Casimir bounds for Fe₆ as a sulfide-bridged octahedron

Sites 1, 2, 6 are Fe³⁺ (s = 5/2); sites 3, 4, 5 are Fe²⁺ (s = 2). H = Σ J Sᵢ·Sⱼ over 12 bonds (model values, cm⁻¹):
J = 300 on 1–2, 1–6, 2–6
J = 200 on 1–3, 1–5, 2–3, 2–4, 4–6, 5–6
J = 50 on 3–4, 3–5, 4–5
Bound E₀, the lowest of its 27,000 energies, by splitting H into solvable pieces.

Bounds are rounded outwards (lower ones down, upper ones up). Gaps, the slack and its shares come from the printed numbers.

If H is a sum of pieces, E₀ is at least the sum of their lowest eigenvalues. S(A) sums the spins on the sites A, so S(A)² = Σ s(s+1) + 2Σ Sᵢ·Sⱼ. Two such spins of sizes a and b, coupled to c (written a ⊗ b → c), have S(A)·S(B) = [c(c+1) − a(a+1) − b(b+1)]/2. Images are under the 6 symmetries generated by (2 6)(3 5) and (1 2)(4 5).

Minimizing each bond, E₀ ≥ −3×300×(5/2)×(5/2 + 1) − 6×200×2×(5/2 + 1) − 3×50×2×(2 + 1) = −17175. That would need S₁·S(2,3,5,6) = −2×8.75 − 2×7 = −31.5, below its minimum −25.

A star is a site with some of its neighbours. A linear program shares the couplings among stars:
  150 S₁·S(2,3,5,6) ≥ −150×(5/2)×(9 + 1) = −3750; likewise S₂·S(1,3,4,6) and S₆·S(1,2,4,5)
  25 S₃·S(1,2,4) ≥ −25×2×(7 + 1) = −400; likewise S₃·S(1,2,5), S₄·S(2,3,6), S₄·S(2,5,6), S₅·S(1,3,6) and S₅·S(1,4,6)
Pairs in several pieces get their full J: 2×150 = 300 on 1–2; 150 + 2×25 = 200 on 1–3; 2×25 = 50 on 3–4 (and pairs equivalent by symmetry). So E₀ ≥ −3×3750 − 6×400 = −13650. No weights do better: ⟨Sᵢ·Sⱼ⟩ = −6.5 on 1–2, 1–6, 2–6; −6 on 1–3, 1–5, 2–3, 2–4, 4–6, 5–6; −4 on 3–4, 3–5, 4–5 obeys all such inequalities at this energy. But it makes S(1,2,3)² = 23.5 + 2×(−6.5 − 2×6) = −13.5, below its minimum 0.

Adding triangles:
  75 S(1,2,3)² ≥ 0; likewise S(1,5,6)² and S(2,4,6)²
  75 S(1,2,6)² ≥ 75×(1/2)×(3/2) = 56.25
  25 S(1,3,5)² ≥ 25×(1/2)×(3/2) = 18.75; likewise S(2,3,4)² and S(4,5,6)²
Pairs in several pieces get their full J: 2×150 = 300 on 1–2; 150 + 50 = 200 on 1–3 (and pairs equivalent by symmetry). Subtract the squares' s(s+1) terms, 750×8.75 + 375×6 = 8812.5. So E₀ ≥ 56.25 + 3×18.75 − 8812.5 = −8700. Bicliques such as S(1,4)·S(2,3,5,6) gain nothing.

S(A)², S(B)² and S(A)·S(B) commute, so mixed pieces are solvable too, bonded or not:
  125 S₁·S(2,3,5,6) + (125/4) S(2,3,5,6)² is least at 5/2 ⊗ 5 → 5/2: 125×(−15) + (125/4)×30 = −1875/2 [3 images]
  (125/352) S(1,3)·S(2,5) + (25/64) S(1,3)² − (8675/352) S(2,5)² is least at 5/2 ⊗ 9/2 → 2: (125/352)×(−55/4) + (25/64)×(35/4) − (8675/352)×(99/4) = −156525/256 [6 images]
  −(2325/176) S(1,3)·S(4,6) + (3875/704) S(1,3)² + (3875/704) S(4,6)² is least at 9/2 ⊗ 9/2 → 9: −(2325/176)×(81/4) + (3875/704)×(99/4) + (3875/704)×(99/4) = 6975/1408 [3 images]
Pairs in several pieces get their full J: 2×125 + 125/2 + 2×125/352 − 2325/176 = 300 on 1–2; 125 + 125/2 + 3875/352 + 25/32 + 2×125/352 = 200 on 1–3; 2×125/2 − 2×2325/176 − 2×8675/176 = 0 on 1–4; 125/2 + 2×125/352 − 2325/176 = 50 on 3–4 (and pairs equivalent by symmetry). Subtract the squares' s(s+1) terms, 75×(35/4) + 75×6 = 4425/4. So E₀ ≥ −3×1875/2 − 6×156525/256 + 3×6975/1408 − 4425/4 = −666375/88.

Any state's mean energy bounds E₀ from above. A collinear state with 2, 5 down frustrates 1–3, 1–6, 3–4, 4–6 and gives −2×1875 − 4×1000 − 2×200 + 200 + 2×1000 + 1875 = −4075. In a coupled state Sᵢ acts as gᵢS(A) (projection theorem), with g = 1 at first. Joining A to B adds the energy K times the product S(A)·S(B), where K = Σ J gᵢgⱼ over the bonds between them:
  Align S(1,4) to 9/2: g = 4/9 for s = 2 and 5/9 for s = 5/2.
  Align S(2,5) to 9/2: g = 4/9 for s = 2 and 5/9 for s = 5/2.
  Align S(3,6) to 9/2: g = 4/9 for s = 2 and 5/9 for s = 5/2.
  S(2,5) with S(3,6), 9/2 ⊗ 9/2 → 5: product (30 − 24.75 − 24.75)/2 = −9.75, K = 2×200×(4/9)×(5/9) + 300×(5/9)×(5/9) + 50×(4/9)×(4/9) = 16300/81, energy −52975/27; g scales by 1/2 and 1/2.
  S(1,4) with S(2,3,5,6), 9/2 ⊗ 5 → 1/2: product (0.75 − 24.75 − 30)/2 = −27, K = 2×300×(5/18)×(5/9) + 2×200×(2/9)×(5/9) + 2×200×(5/18)×(4/9) + 2×50×(2/9)×(4/9) = 16300/81, energy −16300/3.
So E₀ ≤ −52975/27 − 16300/3 < −7395.3, with S = 1/2.

method | certified E₀ | relative gap to −7416.3
12 bonds | ≥ −17175.0 | 132%
+ 66 stars | ≥ −13650.0 | 84%
+ 8 triangles | ≥ −8700.0 | 17%
+ 30 bicliques | ≥ −8700.0 | 17%
12 pieces as above | ≥ −7572.5 | 2.1%
SDP, ⟨O†O⟩ ≥ 0 for O linear in the spins (4 moments, <0.1 s) | ≥ −8735.0 | 18%
SDP, O quadratic (30 moments, <0.1 s) | ≥ −7476.4 | 0.81%
collinear | ≤ −4075.0 | 45%
coupled | ≤ −7395.3 | 0.28%
diagonalization (blocks ≤ 416, 0.2 s) | −7416.4 to −7416.3 | 0

Uncertified ⟨Sᵢ·Sⱼ⟩, averaged over images, in one of the degenerate ground states (coupled state in brackets): −3.77 (−3.78) on 1–2, −3.06 (−3.02) on 1–3, −2.31 (−2.42) on 3–4. The last split's slack, −7416.3 + 7572.5 = 156.2, divides among its pieces by how far their means in that state (from unrounded correlations) exceed their minima:
piece | mean | minimum | share with images
−(2325/176) S(1,3)·S(4,6) + (3875/704) S(1,3)² + (3875/704) S(4,6)² | 44.2 | 6975/1408 | 75%
125 S₁·S(2,3,5,6) + 31.25 S(2,3,5,6)² | −929.6 | −937.5 | 15%
(125/352) S(1,3)·S(2,5) + (25/64) S(1,3)² − (8675/352) S(2,5)² | −609.0 | −156525/256 | 9%
Rounding makes the shares total 99%.

Diagonalization finds S = 1/2 for the ground state. It puts other total spins, led by 3/2, above −7215.4, so at least 200.9 cm⁻¹ higher.